A particle in a polyomino of 14 squares with one partition

· · A B ·
C D E F G
H I J K ·
· L M N ·

A to N are unit squares. A wall of zero thickness stands between A and B. Bound the lowest eigenvalue λ of the continuum −∇² in the lettered region, with ψ = 0 on its walls. Which shared edges matter most to the lower bound?

Bounds are rounded outwards (lower ones down, upper ones up). Gaps, losses and percentages come from the printed bounds.

Enlarging the region lowers λ, so the enclosing 5×4 box gives λ ≥ π²(1/25 + 1/16) ≥ 1.011. Rounding it into a disc of the same area 14 also lowers it (Faber–Krahn), so λ ≥ 2.4048²π/14 ≥ 1.297. Along a wall-to-wall chord of length ℓ, the kinetic energy is at least π²/ℓ² per unit probability. Summed over the axis-parallel chords through a point, 1/ℓ² is 1/25 + 1/16 = 41/400 in E and F; 1/16 + 1/16 = 1/8 in J and K; 1/25 + 1/9 = 34/225 in D; 1/16 + 1/9 = 25/144 in I, M and N; 1/9 + 1/9 = 2/9 in L; 1/25 + 1/4 = 29/100 in C; and no less in A, B, G and H. So λ ≥ 41π²/400 ≥ 1.011.

The inscribed 3×3 rectangle DEFIJKLMN gives λ ≤ 2π²/9 ≤ 2.194. A better trial state mixes the normalized ground states of two rectangles, each extended by zero: u₁ on DEFIJKLMN (3×3, level 2.194) and u₂ on CDEFHIJK (4×2, level 3.085). Where they overlap, (∫uᵢuⱼ, ∫∇uᵢ·∇uⱼ) is (0.722, 1.24) for u₁u₂. These are rounded to the safe side, and ψ = 10u₁ + 3u₂ has ∫ψ² ≥ 152.32 and ∫|∇ψ|² ≤ 321.565, so λ ≤ 2.112.

Hersch's method gives each shared edge its own number p, and adds p∫ψ² over that edge to the energy on one side and −p∫ψ² on the other, which changes nothing in total. Each square then separates into intervals with these Robin coefficients at their ends (∞ at walls), and λ is at least the lowest square's level. The table gives each interval's two coefficients and its ground state, with rounded constants and coordinates measured within the square, and adds up the exact levels, each rounded down.

square | x ends: ground state | y ends: ground state | level ≥
A | (∞, ∞): sin(πx) | (−2.87, ∞): sinh(2.85(1−y)) | 9.869 − 8.128 = 1.741
B | (∞, ∞): sin(πx) | (−2.87, ∞): sinh(2.85(1−y)) | 9.869 − 8.128 = 1.741
C | (∞, −0.91): sin(0.515x) | (−0.45, ∞): sin(1.22(1−y)) | 0.265 + 1.479 = 1.744
D | (0.91, −0.45): sin(0.209x + 0.23) | (−0.36, ∞): sin(1.30(1−y)) | 0.043 + 1.692 = 1.735
E | (0.45, 0.54): cos(0.955x − 0.44) | (−0.34, 2.87): sin(0.906(1−y) + 0.31) | 0.911 + 0.820 = 1.731
F | (−0.54, 2.87): sin(0.658(1−x) + 0.23) | (−0.06, 2.87): sin(1.14(1−y) + 0.38) | 0.433 + 1.299 = 1.732
G | (−2.87, ∞): sinh(2.85(1−x)) | (∞, ∞): sin(πy) | −8.128 + 9.869 = 1.741
H | (∞, −1.47): sinh(1.24x) | (∞, 0.45): sin(1.81y) | −1.550 + 3.290 = 1.740
I | (1.47, −0.28): sin(0.742x + 0.47) | (1.04, 0.36): cos(1.08y − 0.76) | 0.551 + 1.176 = 1.727
J | (0.28, 0.6): cos(0.894x − 0.30) | (0.69, 0.34): cos(0.962y − 0.62) | 0.799 + 0.925 = 1.724
K | (−0.6, ∞): sin(1.05(1−x)) | (0.69, 0.06): cos(0.792y − 0.72) | 1.108 + 0.627 = 1.735
L | (∞, −0.29): sin(1.36x) | (∞, −1.04): sinh(0.348y) | 1.851 − 0.121 = 1.730
M | (0.29, 0.69): cos(0.936x − 0.30) | (∞, −0.69): sin(0.935y) | 0.875 + 0.874 = 1.749
N | (−0.69, ∞): sin(0.935(1−x)) | (∞, −0.69): sin(0.935y) | 0.874 + 0.874 = 1.748

Hence λ ≥ 1.724, set by J. Subdividing tightens this. Each row below uses the optimal p on its grid for the lower bound, and Rayleigh–Ritz with piecewise biquadratic functions for the upper one. Graded parts grow as 1:3:5:… from both ends.

parts per side | numbers p | functions | lower | upper | gap/upper | time
1 | 18 | 37 | 1.732 | 1.856 | 6.7% | 6 ms
2 equal | 92 | 185 | 1.758 | 1.840 | 4.5% | 10 ms
4 equal | 408 | 817 | 1.789 | 1.831 | 2.3% | 30 ms
8 equal | 1712 | 3425 | 1.806 | 1.828 | 1.2% | 0.1 s
8 graded | 1712 | 3425 | 1.8157 | 1.8249 | 0.50% | 0.1 s
16 graded | 7008 | 14017 | 1.8215 | 1.8243 | 0.15% | 0.6 s

The certificate's 1.724 closes 81% of the gap between Faber–Krahn's 1.297 and the upper bound 1.8243.

The undivided squares give 1.732 with optimal p. Here one edge at a time is held at p = 0, a plain Neumann cut, and the others are re-optimized.

edge | size of its best p | λ ≥ | loss
A–E | 2.87 | 1.480 | 0.252
H–I | 1.47 | 1.565 | 0.167
I–L | 1.04 | 1.589 | 0.143
J–M | 0.70 | 1.599 | 0.133
B–F | 2.87 | 1.605 | 0.127
J–K | 0.60 | 1.624 | 0.108
F–G | 2.87 | 1.634 | 0.098
E–J | 0.34 | 1.679 | 0.053
E–F | 0.54 | 1.679 | 0.053
D–E | 0.46 | 1.693 | 0.039
I–J | 0.28 | 1.695 | 0.037
D–I | 0.36 | 1.698 | 0.034
C–D | 0.92 | 1.699 | 0.033
M–N | 0.70 | 1.702 | 0.030

No other edge costs more than the last row.